Dicke model of 5 + 20 qubits

Qubits with Pauli matrices X, Y, Z form groups of N = 5 and 20, and Σₛ sums over group s. They couple to an untruncated mode through q = a + a† and yₛ = ΣₛXᵢ/√Nₛ. In units of a's quantum,
H = a†a + 0.25Σ₁Zᵢ + 0.75Σ₂Zᵢ + 0.2qy₁ + 0.25qy₂.
Enclose the ground energy E over all spin sectors, and ⟨q²⟩.

Bounds and percentage ranges are rounded outwards (lower ends down, upper ends up), and product states' energies are rounded up. Gaps and percentage errors come from the printed numbers.

With |A|² = A†A, a†a = |a − a†|²/4 + q²/4 − 1/2, so the commuting coordinates x = (q, y₁, y₂) have the potential xᵀKx/4, with K = [1, 0.4, 0.5; 0.4, 0, 0; 0.5, 0, 0]. The qubits' splittings are Δ = 0.5, 1.5. If each group were an oscillator (Holstein–Primakoff), the squared frequencies would be the eigenvalues of diag(1, 0.5, 1.5)(K + diag(0, 0.5, 1.5)), so z³ − 3.5z² + 2.6075z − 0.28875 = 0 and z ≈ 0.134, 0.861, 2.51. The unrounded roots estimate E as (Σ√z − 3)/2 − 16.25 ≈ −16.31173. A product state with ⟨X⟩ = 0, 0, and each mode in its best Gaussian state, gives E ≤ −16.25000. Ritz's method on 2976 permutation-symmetric states about it gives E ≤ −16.31049, a gain of C ≈ 0.0605.

From below, subtract |A|²/4 for one operator A on each mode and each qubit, as if the ground state were a Gaussian in x.
For a: A = (a − a†) + 0.945q + 0.291y₁ + 0.208y₂. Its commutator leaves (0.945 − 1)/2 = −0.0275.
For a qubit of group 1: A = −icY + 0.725(X − y₁/√5) + (0.202q + 0.661y₁ − 0.021y₂)/√5. Its own X has the weight 0.725 + (0.661 − 0.725)/5 = 0.7122, so c = 0.5/0.7122 ≈ 0.70205 makes the commutator supply 0.25Z. In the sum over the group, Σ(X − y/√N)² = N − y² and its cross terms cancel, so the group costs 5(c² + 0.725²)/4 ≤ 1.27313.
For a qubit of group 2: A = −icY + 1.227(X − y₂/√20) + (0.254q − 0.038y₁ + 1.208y₂)/√20. Its own X has the weight 1.227 + (1.208 − 1.227)/20 = 1.22605, so c = 1.5/1.22605 ≈ 1.223441, and the cost is 20(c² + 1.227²)/4 ≤ 15.01169.
Let W's rows be the linear forms in x that end each A. What is left of K is
K + diag(0, 0.725², 1.227²) − WᵀW = [0.001655, 0.001135, 0.00085; 0.001135, 0.002579, −0.000743; 0.00085, −0.000743, 0.00256].
That is positive semidefinite, with the nonzero pivots 0.0017, 0.0018, 0.0011, so E ≥ −0.0275 − 1.27313 − 15.01169 = −16.31232.

With more digits, and with parts of W left out:
restriction | lower bound | gap/C | time
no x in the mode's A (adiabatic) | −16.751 | 7.3 | 10 ms
W diagonal | −16.819 | 8.4 | 10 ms
no q in the qubits' A | −16.366 | 0.92 | 10 ms
no y in the mode's A | −16.388 | 1.3 | 20 ms
no restriction | −16.31074 | 0.0041 | 20 ms
The oscillator estimate is too low by 1.6% to 2.1% of C.

Re-optimized squares give H + 0.01q² ≥ −16.29857 and H − 0.01q² ≥ −16.32332. Subtracting E ≤ −16.31049 and dividing shows 1.192 ≤ ⟨q²⟩ ≤ 1.283 in the ground state, where a's vacuum has 1.

With one thing changed, and C taken afresh in each row:
change | product state's ⟨X⟩ | its energy | oscillator estimate | E | gap/C
mode–qubit couplings × 0.25 | 0, 0 | −16.2500000 | −16.2532584 | [−16.2532570, −16.2532562] | 2.5e-4
× 0.5 | 0, 0 | −16.2500000 | −16.2634080 | [−16.2633758, −16.2633691] | 5.0e-4
× 0.75 | 0, 0 | −16.250000 | −16.281789 | [−16.281580, −16.281535] | 0.0014
× 1.5 | 0.49, 0.116 | −16.262 | unstable | [−16.453, −16.442] | 0.061
× 2 | 0.943, 0.508 | −17.254 | unstable | [−17.440, −17.347] | 1.0
each N × 4 | 0, 0 | −65.000000 | −65.061729 | [−65.061467, −65.061395] | 0.0012
each N × 20 | 0, 0 | −325.000000 | −325.061729 | [−325.061682, −325.061660] | 3.6e-4